Gap of an XYZ ferromagnet at its factorizing field on the triangular lattice with a site on every edge

Spins ½ sit on the triangular lattice with a site on every edge (each corner site has 6 neighbours; each edge site has 2 neighbours). H sums a term h over the bonds: P + (2/3)Q, where P projects on 3|↑↑⟩ − 5|↓↓⟩ and Q on the singlet. Bound the least nonzero level Δ in the limit of large tori.

All bounds are rounded outwards (lower ones down, upper ones up). The percentage width comes from the printed bounds.

In Pauli matrices, h = 5/12 − (79/204)XX′ + (11/204)YY′ + (1/12)ZZ′ − (2/17)(Z + Z′). The two uniform products of |↑⟩ ± (√15/5)|↓⟩ have zero energy, and overlap by 1/4 per site.

Upper bounds. Call one ground state's spin 0 and the orthogonal spin 1. Then h gives 01 the energy 79/102 and 11 the energy 2/17, with amplitude 11/102 for 01 ↔ 10 and −√15/17 for 01 ↔ 11. Waves of a few flips become orthogonal to both ground states on large tori. One flip spread evenly over all sites costs 3 × 15/17 = 45/17. The normalized uniform waves of one flip on corner sites, one flip on edge sites and two on bonds have the matrix [[79/17,11√3/51,−3√10/17], [11√3/51,79/51,−√30/17], [−3√10/17,−√30/17,81/17]], whose lowest level gives Δ ≤ 1.49. The best one-flip Bloch wave found gives Δ ≤ 1.51. Bloch waves of all configurations within 1 move of one flip (10 per cell, 0.04 s) give 1.49, and 99.4% of the best one's weight is on single flips. Allowing up to 5 moves gains nothing in the first 3 digits.

Lower bounds come from H² ≥ γH. In H², products of disjoint bonds are ≥ 0, and adjacent ones obey {h,h′} ≥ −c(h + h′), with c set by the worse parity sector of three spins:
on ↓↑↑, ↑↓↑, ↑↑↓, ↓↓↓: h + h′ = [[61,−34,0,−45], [−34,68,−34,0], [0,−34,61,−45], [−45,0,−45,150]]/102, {h,h′} = [[1836,−2074,3181,−4905], [−2074,2312,−2074,3060], [3181,−2074,1836,−4905], [−4905,3060,−4905,11250]]/10404, c = 0.2162 ≤ 0.217
Also (2/3)h ≤ h² ≤ h. So each bond is left with γ = 2/3 − 6 × 0.217 ≈ −0.64, which proves nothing.

Knabe's argument squares the star of bonds at each site, which counts each adjacent pair once and each h² twice. The star of 6 at corner sites has gap ≥ 0.741 and the star of 2 at edge sites has gap 61/102. Then each bond is left with γ = 0.741 + 61/102 − 1, and Δ ≥ 0.339.
The hexagons of bonds have gap ≥ 0.988. Square each instead, with weight 1/2 so that no product is overcounted, correct the count of h², and pay c for the adjacent pairs left over. Then each bond is left with γ = 1 × 0.988 − 4 × 0.217, and Δ ≥ 3/25.

A semidefinite program instead splits H² − γH, sharing out its nearby products and each P and Q among clusters so that every cluster's operator is ≥ 0:
clusters added | shapes so far | unknown weights | Δ ≥ | seconds
three connected sites | 2 | 4 | fails (≈ −0.48) | 0.02
a site with its neighbours and all their mutual bonds | 3 | 7 | 0.528 | 0.1
loops of 6 sites | 4 | 13 | 0.909 | 0.2
all connected sets of 4 | 7 | 34 | 1.03 | 0.3
all connected sets of 5 | 19 | 147 | 1.16 | 0.6
Without the products of disjoint bonds, the last row would give 0.537.

So 1.16 ≤ Δ ≤ 1.49, a width of 22% of the upper bound.